The mixture A₄B₂C₂ in a one-dimensional trap, with Gaussian forces

Four bosons A of mass 6, two bosons B of mass 1 and two bosons C of mass 2 move in ℝ, each with p²/2m + ½mx² (ħ = ω = 1). A pair at distance r has V = −exp(−r²) for AA, V = −exp(−r²) for AB, V = 2 exp(−r²) for AC, V = 0.5 exp(−r²) for BB, V = −2 exp(−r²) for BC and V = −exp(−r²) for CC. E is the ground-state energy.

Bounds, including those on the pairs' levels, are rounded outwards (lower ones down, upper ones up). The gap and percentages come from the printed numbers.

The total mass is 24 + 2 + 4 = 30. Post's identity makes H − 1/2 a sum of pair terms ½wp² + ½kr² + V, with k = mm′/30 and w = (m + m′)²/(30mm′). Bazley's projection certifies their levels.
pair | number | k | w | √(wk) | first order | level ≥
AA | 6 | 6/5 | 2/15 | 0.4000 | 0.2000 − 0.8660 | −0.6881
AB | 8 | 1/5 | 49/180 | 0.2333 | 0.1167 − 0.6794 | −0.6581
AC | 8 | 2/5 | 8/45 | 0.26667 | 0.1333 + 1.5492 | 0.9308
BB | 1 | 1/30 | 2/15 | 0.06667 | 0.0333 + 0.2887 | 0.1517
BC | 4 | 1/15 | 3/20 | 0.1000 | 0.0500 − 1.2649 | −1.6373
CC | 1 | 2/15 | 2/15 | 0.1333 | 0.0667 − 0.7071 | −0.7566
So E ≥ 0.5 − 6 × 0.6881 − 8 × 0.6581 + 8 × 0.9308 + 0.1517 − 4 × 1.6373 − 0.7566 = −8.6011.

The internal kinetic energy of A₄, B₂ and C₂ can be reshared, since any normalized mix of pᵢ − P/N, pⱼ − P′/N′ and two species' relative momentum is conjugate to r, with P and P′ their total momenta. A share s from N bosons of total mass M gives like pairs w = 4s/M, and n unlike pairs √w = Σ√(s(N − 1)²/Mn) + √((M + M′)²/30MM′n). A gives 0.659 (was 4/5) to AA, 0.163 (was 1/15) to AB and 0.178 (was 2/15) to AC; B gives 0.5 (was 4/5) to AB, 0.032 (was 1/15) to BB and 0.468 (was 2/15) to BC; C gives 0.432 (was 4/5) to AC, 0.37 (was 1/15) to BC and 0.198 (was 2/15) to CC (0.99 s to optimize).
pair | w, rounded down | √(wk) | first order | level ≥
AA | 0.659 × 1/6 ≥ 0.10983 | 0.3630 | 0.1815 − 0.8762 | −0.7158
AB | [√(0.163 × 3/64) + √(0.5 × 1/16) + √(169/2880)]² ≥ 0.25646 | 0.22648 | 0.1132 − 0.6848 | −0.6669
AC | [√(0.178 × 3/64) + √(0.432 × 1/32) + √(49/1440)]² ≥ 0.15366 | 0.2479 | 0.1240 + 1.5714 | 0.9131
BB | 0.032 × 2 ≥ 0.064000 | 0.04619 | 0.0231 + 0.3237 | 0.1294
BC | [√(0.468 × 1/8) + √(0.37 × 1/16) + √(3/80)]² ≥ 0.34525 | 0.1517 | 0.0759 − 1.1050 | −1.4713
CC | 0.198 × 1 ≥ 0.19800 | 0.16248 | 0.0812 − 0.6714 | −0.7094
Now E ≥ 0.5 − 6 × 0.7158 − 8 × 0.6669 + 8 × 0.9131 + 0.1294 − 4 × 1.4713 − 0.7094 = −8.2904.

From above take exp(−½Σar²), with a = 2 for AA, 0.42 for AB, −0.064 for AC, −0.019 for BB, 0.41 for BC and 0.87 for CC. A pair has ⟨r²⟩ = (1/2)R and ⟨exp(−r²)⟩ = (1 + R)^(−1/2), where R is its resistance in a network of conductances a. Modes within A have stiffness 4 × 2 + 2 × 0.42 − 2 × 0.064 = 8.712, within B have stiffness 4 × 0.42 − 2 × 0.019 + 2 × 0.41 = 2.462 and within C have stiffness −4 × 0.064 + 2 × 0.41 + 2 × 0.87 = 2.304. Energies are rounded up.
pair | R | (1/4)a(1/m + 1/m′) | (1/4)kR | ⟨V⟩ | all such pairs
AA | 2/8.712 ≈ 0.2296 | 0.1667 | 0.0689 | −0.9018 | −3.9972
AB | (3/4)/8.712 + (1/2)/2.462 + 1/2.6156 ≈ 0.6715 | 0.1225 | 0.0336 | −0.7734 | −4.9384
AC | (3/4)/8.712 + (1/2)/2.304 + 1/0.59008 ≈ 1.9978 | −0.0106 | 0.1998 | 1.1552 | 10.7552
BB | 2/2.462 ≈ 0.8123 | −0.0095 | 0.0068 | 0.3715 | 0.3688
BC | (1/2)/2.462 + (1/2)/2.304 + 1/1.036 ≈ 1.3854 | 0.1538 | 0.0231 | −1.2949 | −4.4720
CC | 2/2.304 ≈ 0.8681 | 0.2175 | 0.0290 | −0.7316 | −0.4851
With the centre of mass, E ≤ −2.2687.

So −8.2904 ≤ E ≤ −2.2687. The gap 6.0217 is 22% of the trial state's Σ|⟨V⟩| = 27.1, and resharing closed 5% of Post's. Gaussians of the unrounded widths overshoot the reshared levels by totals of 0.0150 for AA, 0.1807 for AB, 3.6890 for AC, 0.2686 for BB, 1.0472 for BC and 0.0638 for CC, leaving 0.7574 for the trial state's extra kinetic energy and rounding. Attraction wins, as E is below the free 4. Without the trap this state has internal energy −5.177 or less, so some of the atoms bind by themselves.

Changing only AB gives:
V for AB | A's share to AB | Post | reshared | upper
exp(−r²) | 0.07 | 1.050 | 1.462 | 7.145
−0.5 exp(−r²) | 0.094 | −5.362 | −5.000 | 0.651
−2 exp(−r²) | 0.283 | −15.446 | −15.107 | −8.781